Barta's bound for the XXZ model on a polyhedron of 16 triangles and 4 quadrilaterals

For 14 spins 1/2, H = Σ (−SᵢˣSⱼˣ − SᵢʸSⱼʸ + SᵢᶻSⱼᶻ) over 32 bonds: the path 1–2–…–14, 1–4, 1–6, 1–7, 2–7, 2–8, 3–8, 3–14, 4–12, 5–10, 5–11, 6–10, 7–9, 7–10, 8–13, 8–14, 9–13, 10–13, 11–13, 12–14. Bound the lowest energy E with total Sᶻ = 0, and the step from E to the lowest energy with Sᶻ = 1.

Bounds are rounded outwards (lower ones down, upper ones up) unless marked “about”. Errors and the step's range come from the printed bounds.

Every exchange element is −1/2, though the graph has odd loops, so E ≥ min Hψ/ψ for any ψ > 0 on the 3432 configurations with 7 spins down. If a counts antiparallel bonds, ψ = 1 has Hψ/ψ = 8 − a. As a is at most 24 and averages 32×2×7×7/(14×13) = 224/13, −16 ≤ E ≤ −9.230.

Take ψ = tᵃ with t = 1.21. Exchanging an antiparallel bond's spins adds −½t^(the change in a) to the diagonal energy. The worst configuration at each a:
a | configurations | down spins of the worst | Hψ/ψ
24 | 12 | {1,3,5,7,8,10,12} | −4 − ½(3 + 9t⁻² + 11t⁻⁴ + t⁻⁶) ≥ −11.299
22 | 104 | {1,3,5,7,8,11,12} | −3 − ½(2t² + 6 + 6t⁻² + 8t⁻⁴) ≥ −11.380
20 | 684 | {3,4,6,7,8,9,11} | −2 − ½(4t² + 7 + 7t⁻² + 2t⁻⁴) ≥ −11.286
18 | 1168 | {2,4,5,7,8,9,12} | −1 − ½(6t² + 12) ≥ −11.393
16 | 884 | {3,4,5,7,8,9,10} | −½(2t⁴ + 8t² + 6) ≥ −11.000
14 | 408 | {2,3,4,5,7,8,9} | 1 − ½(t⁶ + 4t⁴ + 5t² + 4) ≥ −10.517
12 | 140 | {1…5,11,12} | 2 − ½(8t⁴ + 4t²) ≥ −9.503
10 | 32 | {1,2,3,4,7,8,9} | 3 − ½(2t⁶ + 8t⁴) ≥ −8.713
So E ≥ −11.393. Raising t worsens the row a = 18, and lowering it a = 22. Numerically, those values of a hold 27% and 17% of the true state's weight.

For comparison, H is half the sum of the stars of 4 and 6 bonds around every site, with the minima −(4 + 2)/4 and −(6 + 2)/4, so E ≥ ½(−10×1.5 − 4×2) = −11.5.

The eigenvector certifies −10.55820 ≤ E ≤ −10.55819. Barta's and Rayleigh's bounds, each optimized, with parameters counted after symmetry and errors relative to that upper end:
  tᵃ (1 parameter): −11.386 (7.8%) and −10.486 (0.68%)
  a factor per bond (6 parameters): −11.196 (6.0%) and −10.505 (0.50%)
  + pairs at distance 2 (15 parameters): −10.878 (3.0%) and −10.547 (0.11%)
  + all pairs (15 parameters): −10.878 (3.0%) and −10.547 (0.11%)
Rayleigh's best t is about 1.268, and at its unrounded value Barta's bound is about −12.3.

With 6 spins down, such functions give [−10.512, −10.1508]. So by them alone the step lies between −10.512 + 10.547 = 0.035 and −10.1508 + 10.878 = 0.7272. That sector's eigenvector certifies [−10.15870, −10.15869], and the two eigenvectors narrow the difference to [0.39949, 0.39951].